The total spin of the ground state of a Heisenberg magnet on a graph of seven sites and eleven bonds

Site i has spin sᵢ and spin vector Sᵢ (ħ = 1). How large can the total spin of a ground state be, and how much does a larger spin cost?
  (a) H = 2S₁·S₂ + 2S₁·S₃ + 2S₁·S₄ + 2S₂·S₅ + 2S₂·S₆ + 2S₃·S₅ + 2S₃·S₆ + 2S₄·S₅ + 2S₄·S₆ + 2S₅·S₆ + 3S₆·S₇, with all spins 1/2
  (b) H = S₁·S₂ + S₁·S₃ + S₁·S₄ + S₂·S₅ + S₂·S₆ + S₃·S₅ + S₃·S₆ + S₄·S₅ + S₄·S₆ + S₅·S₆ + S₆·S₇, with all spins 1/2

Bounds are rounded outwards (lower ones down, upper ones up). Percentages come from the rounded numbers as printed.

(a) First take 3a + 4b + 4c − 2d, where a = (1,2)(3,5)(6,7), b = (1,3)(4,5)(6,7), c = (1,4)(2,5)(6,7), d = (1,2)(3,5)(4,6) are products of singlets (↑↓ − ↓↑)/√2, with the free spin up. Between two of them, Sᵢ·Sⱼ is −3/4 or 3/4 times the overlap if their bonds link i to j in an odd or even number of steps, and otherwise 0. So
  ⟨a|H|a⟩ = (3/4)(−2 − 2 − 3) = −21/4
  ⟨a|b⟩ = 1/4, ⟨a|H|b⟩ = (3/16)(−2 − 2 − 2 − 2 − 2 − 2 − 3) = −45/16
  ⟨a|c⟩ = 1/4, ⟨a|H|c⟩ = (3/16)(−2 − 2 − 2 − 2 − 2 − 2 − 3) = −45/16
  ⟨a|d⟩ = −1/2, ⟨a|H|d⟩ = (−3/8)(−2 − 2 − 2 − 3) = 27/8
  ⟨b|H|b⟩ = (3/4)(−2 − 2 − 3) = −21/4
  ⟨b|c⟩ = 1/4, ⟨b|H|c⟩ = (3/16)(−2 − 2 − 2 − 2 − 2 − 2 − 3) = −45/16
  ⟨b|d⟩ = −1/8, ⟨b|H|d⟩ = (−3/32)(−2 − 2 − 2 − 2 − 2 − 2 − 2 − 2 − 2 + 2 − 3) = 57/32
  ⟨c|H|c⟩ = (3/4)(−2 − 2 − 3) = −21/4
  ⟨c|d⟩ = −1/8, ⟨c|H|d⟩ = (−3/32)(−2 − 2 − 2 − 2 − 2 − 2 − 2 − 2 − 2 + 2 − 3) = 57/32
  ⟨d|H|d⟩ = (3/4)(−2 − 2 − 2) = −9/2
and ⟨H⟩ = [9·(−21/4) + 24·(−45/16) + 24·(−45/16) − 12·(27/8) + 16·(−21/4) + 32·(−45/16) − 16·(57/32) + 16·(−21/4) − 16·(57/32) + 4·(−9/2)]/[9 + 24·(1/4) + 24·(1/4) − 12·(−1/2) + 16 + 32·(1/4) − 16·(−1/8) + 16 − 16·(−1/8) + 4] = −7.41.

If the spins of two groups of sites add up to p ≥ q, the scalar product of their spin vectors is at least −q(p + 1). Over all pairs of a group with total spin S, Σ Sᵢ·Sⱼ = [S(S+1) − Σ sᵢ(sᵢ+1)]/2. Two groups of sites whose spins add up to p and q have, at total spin S, a scalar product of at least [S(S+1) − p(p+1) − q(q+1)]/2. When a block's field μ equals one of its allowed values of S, S(S+1)/2 − μS is least there. A multiplet of spin 3/2 or more has a member with Σᵢ Sᵢᶻ ≥ 3/2. On it, write H as the sum of the left sides in
  (3/4)(−S₇ᶻ) ≥ −3/8
  (3/2)[S₆·S₇ − (S₆ + S₇)ᶻ] ≥ (3/2)[(2 − 2·(3/4))/2 − 1] = −9/8
  (1/2)[S₆·(S₅ + S₇) − (3/2)(S₅ + S₆ + S₇)ᶻ] ≥ (1/2)[(15/4 − 3/4 − 2)/2 − 9/4] = −7/8
  S₆·(S₂ + S₃ + S₄ + S₇) ≥ −(1/2)·3 = −3/2
  (3/2)[(S₁ + S₅)·(S₂ + S₃ + S₄) − (3/2)(S₁ + S₂ + S₃ + S₄ + S₅)ᶻ] ≥ (3/2)[(15/4 − 2 − 15/4)/2 − 9/4] = −39/8
  (1/2)[(S₁ + S₆)·(S₂ + S₃ + S₄) − (3/2)(S₁ + S₂ + S₃ + S₄ + S₆)ᶻ] ≥ (1/2)[(15/4 − 2 − 15/4)/2 − 9/4] = −13/8
  (1/2)[S₂·S₅ + S₂·S₆ + S₅·S₆] ≥ (1/2)(3/4 − 3·(3/4))/2 = −3/8
  (1/2)[S₃·S₅ + S₃·S₆ + S₅·S₆] ≥ −3/8
  (1/2)[S₄·S₅ + S₄·S₆ + S₅·S₆] ≥ −3/8
  3Σᵢ Sᵢᶻ ≥ 9/2
The shared terms add up: −3/4 − 3/2 − (1/2)·(3/2) + 3 = 0 for S₇ᶻ; 3/2 + 1/2 + 1 = 3 for S₆·S₇; −3/2 − (1/2)·(3/2) − (1/2)·(3/2) + 3 = 0 for S₆ᶻ; 1/2 + 1/2 + 1/2 + 1/2 = 2 for S₅·S₆; −(1/2)·(3/2) − (3/2)·(3/2) + 3 = 0 for S₅ᶻ; 1 + 1/2 + 1/2 = 2 for S₂·S₆, S₃·S₆, S₄·S₆; 3/2 + 1/2 = 2 for S₁·S₂, S₁·S₃, S₁·S₄, S₂·S₅, S₃·S₅, S₄·S₅; −(3/2)·(3/2) − (1/2)·(3/2) + 3 = 0 for S₁ᶻ, S₂ᶻ, S₃ᶻ, S₄ᶻ. So its energy is at least −7.

Every ground state therefore has spin 1/2, and reaching spin 3/2 costs at least −7 + 741/100 = 0.41. Numerically (uncertified) the two energies are −7.890 and −5.492, so that is 17% of the true cost.

(b) First take 4a + 5b + 5c − 2d, where a = (1,2)(3,5)(4,6), b = (1,3)(2,6)(4,5), c = (1,4)(2,5)(3,6), d = (1,2)(3,5)(6,7). So
  ⟨a|H|a⟩ = (3/4)(−1 − 1 − 1) = −9/4
  ⟨a|b⟩ = 1/4, ⟨a|H|b⟩ = (3/16)(−1 − 1 − 1 − 1 − 1 − 1 − 1 − 1 − 1 + 1) = −3/2
  ⟨a|c⟩ = 1/4, ⟨a|H|c⟩ = (3/16)(−1 − 1 − 1 − 1 − 1 − 1 − 1 − 1 − 1 + 1) = −3/2
  ⟨a|d⟩ = −1/2, ⟨a|H|d⟩ = (−3/8)(−1 − 1 − 1 − 1) = 3/2
  ⟨b|H|b⟩ = (3/4)(−1 − 1 − 1) = −9/4
  ⟨b|c⟩ = 1/4, ⟨b|H|c⟩ = (3/16)(−1 − 1 − 1 − 1 − 1 − 1 − 1 − 1 − 1 + 1) = −3/2
  ⟨b|d⟩ = −1/8, ⟨b|H|d⟩ = (−3/32)(−1 − 1 − 1 − 1 − 1 − 1 − 1 − 1 − 1 + 1 − 1) = 27/32
  ⟨c|H|c⟩ = (3/4)(−1 − 1 − 1) = −9/4
  ⟨c|d⟩ = −1/8, ⟨c|H|d⟩ = (−3/32)(−1 − 1 − 1 − 1 − 1 − 1 − 1 − 1 − 1 + 1 − 1) = 27/32
  ⟨d|H|d⟩ = (3/4)(−1 − 1 − 1) = −9/4
and ⟨H⟩ = [16·(−9/4) + 40·(−3/2) + 40·(−3/2) − 16·(3/2) + 25·(−9/4) + 50·(−3/2) − 20·(27/32) + 25·(−9/4) − 20·(27/32) + 4·(−9/4)]/[16 + 40·(1/4) + 40·(1/4) − 16·(−1/2) + 25 + 50·(1/4) − 20·(−1/8) + 25 − 20·(−1/8) + 4] = −547/154 ≤ −3.5519.

A multiplet of spin 3/2 or more has a member with Σᵢ Sᵢᶻ ≥ 3/2. On it, write H as the sum of the left sides in
  (23/40)(−S₇ᶻ) ≥ −23/80
  (9/20)[S₆·S₇ − (S₆ + S₇)ᶻ] ≥ (9/20)[(2 − 2·(3/4))/2 − 1] = −27/80
  (1/4)[S₆·(S₅ + S₇) − (3/2)(S₅ + S₆ + S₇)ᶻ] ≥ (1/4)[(15/4 − 3/4 − 2)/2 − 9/4] = −7/16
  (3/10)S₆·(S₂ + S₃ + S₄ + S₇) ≥ −(3/10)·(1/2)·3 = −9/20
  (11/20)[(S₁ + S₅)·(S₂ + S₃ + S₄) − (3/2)(S₁ + S₂ + S₃ + S₄ + S₅)ᶻ] ≥ (11/20)[(15/4 − 2 − 15/4)/2 − 9/4] = −143/80
  (1/4)[(S₁ + S₆)·(S₂ + S₃ + S₄) − (3/2)(S₁ + S₂ + S₃ + S₄ + S₆)ᶻ] ≥ (1/4)[(15/4 − 2 − 15/4)/2 − 9/4] = −13/16
  (1/5)[(S₁ + S₅ + S₆)·(S₂ + S₃ + S₄) − (S₁ + S₂ + S₃ + S₄ + S₅ + S₆)ᶻ] ≥ (1/5)[(2 − 2·(15/4))/2 − 1] = −3/4
  (1/4)[S₂·S₅ + S₂·S₆ + S₅·S₆] ≥ (1/4)(3/4 − 3·(3/4))/2 = −3/16
  (1/4)[S₃·S₅ + S₃·S₆ + S₅·S₆] ≥ −3/16
  (1/4)[S₄·S₅ + S₄·S₆ + S₅·S₆] ≥ −3/16
  (7/5)Σᵢ Sᵢᶻ ≥ 21/10
Here −23/40 − 9/20 − (1/4)·(3/2) + 7/5 = 0 for S₇ᶻ; 9/20 + 1/4 + 3/10 = 1 for S₆·S₇; −9/20 − (1/4)·(3/2) − (1/4)·(3/2) − 1/5 + 7/5 = 0 for S₆ᶻ; 1/4 + 1/4 + 1/4 + 1/4 = 1 for S₅·S₆; −(1/4)·(3/2) − (11/20)·(3/2) − 1/5 + 7/5 = 0 for S₅ᶻ; 3/10 + 1/4 + 1/5 + 1/4 = 1 for S₂·S₆, S₃·S₆, S₄·S₆; 11/20 + 1/4 + 1/5 = 1 for S₁·S₂, S₁·S₃, S₁·S₄; 11/20 + 1/5 + 1/4 = 1 for S₂·S₅, S₃·S₅, S₄·S₅; −(11/20)·(3/2) − (1/4)·(3/2) − 1/5 + 7/5 = 0 for S₁ᶻ, S₂ᶻ, S₃ᶻ, S₄ᶻ. So its energy is at least −3.325.

Every ground state therefore has spin 1/2, and reaching spin 3/2 costs at least −133/40 + 547/154 = 699/3080 ≥ 0.2269. Numerically the two energies are −3.700 and −2.573, so that is 20% of the true cost.